Casimir bounds for a Heisenberg magnet in a field on an infinite decorated chain of three sites per cell

Site i has spin sᵢ and spin vector Sᵢ (ħ = 1). H is the sum of h over all shifts of the site numbers by multiples of 3. Enclose the ground-state energy per cell, e₀, for
  (a) h = S₁·S₂ + S₂·S₃ + S₂·S₅ − 4(S₁ᶻ + S₂ᶻ + S₃ᶻ), with spin 2 on sites 1 and 3; 1 on site 2
  (b) h = S₁·S₂ + S₂·S₃ + 3S₂·S₅ − 5(S₁ᶻ + S₂ᶻ + S₃ᶻ), with spin 1 on sites 1 and 3; 1/2 on site 2
  (c) h = 5S₁·S₂ + 3S₂·S₃ + 5S₂·S₅ − 8(S₁ᶻ + S₂ᶻ + S₃ᶻ), with all spins 1/2

Bounds are rounded outwards (lower ones down, upper ones up). Percentages come from the rounded numbers as printed.

(a) Giving each term its own lowest eigenvalue, e₀ ≥ −28. Larger blocks can do better, and the addition of angular momenta solves some of them. Translates of a term count as the same term.

If the spins of two groups of sites add up to p ≥ q, the scalar product of their spin vectors is at least −q(p + 1). Two groups of sites whose spins add up to p and q have, at total spin S, a scalar product of at least [S(S+1) − p(p+1) − q(q+1)]/2. When a block's field μ equals one of its allowed values of S, S(S+1)/2 − μS is least there. Allowing single bonds to take shares of the field, write h as the sum of the left sides in
  2(−S₁ᶻ) ≥ −4
  2(−S₃ᶻ) ≥ −4
  S₁·S₂ − 2(S₁ + S₂)ᶻ ≥ (6 − 6 − 2)/2 − 4 = −5
  S₅·S₂ ≥ −1·2 = −2
  S₂·S₃ − 2(S₂ + S₃)ᶻ ≥ (6 − 2 − 6)/2 − 4 = −5
The shared terms add up: −2 − 1·2 = −4 for S₁ᶻ, S₃ᶻ; −1·2 − 1·2 = −4 for S₂ᶻ. So e₀ ≥ −20.

Allowing stars (a site with some of its neighbours), write h as the sum of the left sides in
  (1/2)S₅·(S₂ + S₈) ≥ −(1/2)·1·3 = −3/2
  S₂·(S₁ + S₃) − 4(S₁ + S₂ + S₃)ᶻ ≥ (20 − 2 − 20)/2 − 16 = −17
Here (1/2)·2 = 1 for S₂·S₅; −1·4 = −4 for S₂ᶻ, S₁ᶻ, S₃ᶻ. So e₀ ≥ −37/2 = −18.5.

For an upper bound, take the state, repeated every six sites, with
  S₄ + S₆ + S₈ (spin 5) and S₅ coupled to spin 4 up, with scalar product −6 and ⟨S₄ᶻ⟩ = ⟨S₆ᶻ⟩ = 48/25, ⟨S₅ᶻ⟩ = −4/5, ⟨S₈ᶻ⟩ = 24/25
  S₁ᶻ = S₃ᶻ = 2
In a group of sites at its largest spin p, Sᵢ acts as sᵢ/p times the group's spin, and an inner bond gives sᵢsⱼ. The moments follow from a rule: if spins p and q are coupled to total spin S with Sᶻ = S, the first has the mean z component [S(S+1) + p(p+1) − q(q+1)]/(2S + 2). A bond between separate factors of the state gives ⟨Sᵢᶻ⟩⟨Sⱼᶻ⟩. Two cells give e₀ ≤ [2·(24/25) + (24/25)·2 + (24/25)·(−4/5) − 12/5 − 12/5 − 6/5 − 4·8]/2 = −17.464.

Hence −18.5 ≤ e₀ ≤ −17.464, a gap of 5.9% of the trial energy's depth below the spectrum's mean (at 0).

(b) Term by term, e₀ ≥ −67/4.

Allowing single bonds to take shares of the field, write h as the sum of the left sides in
  (7/2)(−S₁ᶻ) ≥ −7/2
  (7/2)(−S₃ᶻ) ≥ −7/2
  S₁·S₂ − (3/2)(S₁ + S₂)ᶻ ≥ (15/4 − 2 − 3/4)/2 − 9/4 = −7/4
  2S₅·S₂ ≥ −2·(1/2)·(3/2) = −3/2
  S₅·S₂ − (S₂ + S₅)ᶻ ≥ (2 − 2·(3/4))/2 − 1 = −3/4
  S₂·S₃ − (3/2)(S₂ + S₃)ᶻ ≥ (15/4 − 3/4 − 2)/2 − 9/4 = −7/4
Here −7/2 − 1·(3/2) = −5 for S₁ᶻ, S₃ᶻ; −1·(3/2) − 1·2 − 1·(3/2) = −5 for S₂ᶻ; 2 + 1 = 3 for S₂·S₅. So e₀ ≥ −51/4 = −12.75.

Allowing stars, write h as the sum of the left sides in
  (5/2)(−S₁ᶻ) ≥ −5/2
  (5/2)(−S₃ᶻ) ≥ −5/2
  (5/4)[S₅·S₂ − (S₂ + S₅)ᶻ] ≥ (5/4)[(2 − 2·(3/4))/2 − 1] = −15/16
  (7/8)S₅·(S₂ + S₈) ≥ −(7/8)·(1/2)·2 = −7/8
  S₂·(S₁ + S₃) − (5/2)(S₁ + S₂ + S₃)ᶻ ≥ (35/4 − 3/4 − 6)/2 − 25/4 = −21/4
Here −5/2 − 1·(5/2) = −5 for S₁ᶻ, S₃ᶻ; 5/4 + (7/8)·2 = 3 for S₂·S₅; −(5/4)·2 − 1·(5/2) = −5 for S₂ᶻ. So e₀ ≥ −193/16 = −12.0625.

For an upper bound, take the state, repeated every six sites, with
  the singlet S₂·S₅ = −3/4
  S₁ᶻ = S₃ᶻ = S₄ᶻ = S₆ᶻ = 1
Two cells give e₀ ≤ [3·(−3/4) − 5·4]/2 = −89/8 = −11.125.

Hence −12.0625 ≤ e₀ ≤ −11.125, a gap of 8.4% of the trial energy's depth below the spectrum's mean (at 0). A ring of 9 sites gives −11.304 (uncertified).

(c) Term by term, e₀ ≥ −87/4.

Allowing single bonds to take shares of the field, write h as the sum of the left sides in
  3(−S₁ᶻ) ≥ −3/2
  5(−S₃ᶻ) ≥ −5/2
  5[S₁·S₂ − (S₁ + S₂)ᶻ] ≥ 5[(2 − 2·(3/4))/2 − 1] = −15/4
  5S₅·S₂ ≥ −5·(1/2)·(3/2) = −15/4
  3[S₂·S₃ − (S₂ + S₃)ᶻ] ≥ 3[(2 − 2·(3/4))/2 − 1] = −9/4
Here −3 − 5 = −8 for S₁ᶻ; −5 − 3 = −8 for S₃ᶻ, S₂ᶻ. So e₀ ≥ −55/4 = −13.75.

Allowing stars, write h as the sum of the left sides in
  (9/8)(−S₁ᶻ) ≥ −9/16
  (7/2)(−S₃ᶻ) ≥ −7/4
  (5/4)[S₁·S₂ − (S₁ + S₂)ᶻ] ≥ −15/16
  (3/4)[S₅·(S₂ + S₄) − (3/2)(S₂ + S₄ + S₅)ᶻ] ≥ (3/4)[(15/4 − 3/4 − 2)/2 − 9/4] = −21/16
  (17/8)S₅·(S₂ + S₈) ≥ −(17/8)·(1/2)·2 = −17/8
  3[S₂·(S₁ + S₃) − (3/2)(S₁ + S₂ + S₃)ᶻ] ≥ 3[(15/4 − 3/4 − 2)/2 − 9/4] = −21/4
Here −9/8 − 5/4 − (3/4)·(3/2) − 3·(3/2) = −8 for S₁ᶻ; −7/2 − 3·(3/2) = −8 for S₃ᶻ; 5/4 + 3/4 + 3 = 5 for S₁·S₂; −5/4 − (3/4)·3 − 3·(3/2) = −8 for S₂ᶻ; 3/4 + (17/8)·2 = 5 for S₂·S₅. So e₀ ≥ −191/16 = −11.9375.

For an upper bound, take the state, repeated every six sites, with
  S₈ and S₅ + S₇ (spin 1) coupled to spin 1/2 up, with scalar product −1 and ⟨S₅ᶻ⟩ = ⟨S₇ᶻ⟩ = 1/3, ⟨S₈ᶻ⟩ = −1/6
  S₃ᶻ = S₄ᶻ = S₆ᶻ = 1/2
Two cells give e₀ ≤ [5·(−1/2) + 3·(−1/6)·(1/2) + 5·(−1/6)·(1/3) + 5·(1/2)·(1/3) + 3·(1/3)·(1/2) + 5·(−1/2) − 8·2]/2 = −727/72 ≤ −10.0972.

Hence −11.9375 ≤ e₀ ≤ −10.0972, a gap of 18% of the trial energy's depth below the spectrum's mean (at 0). A ring of 12 sites gives −10.969.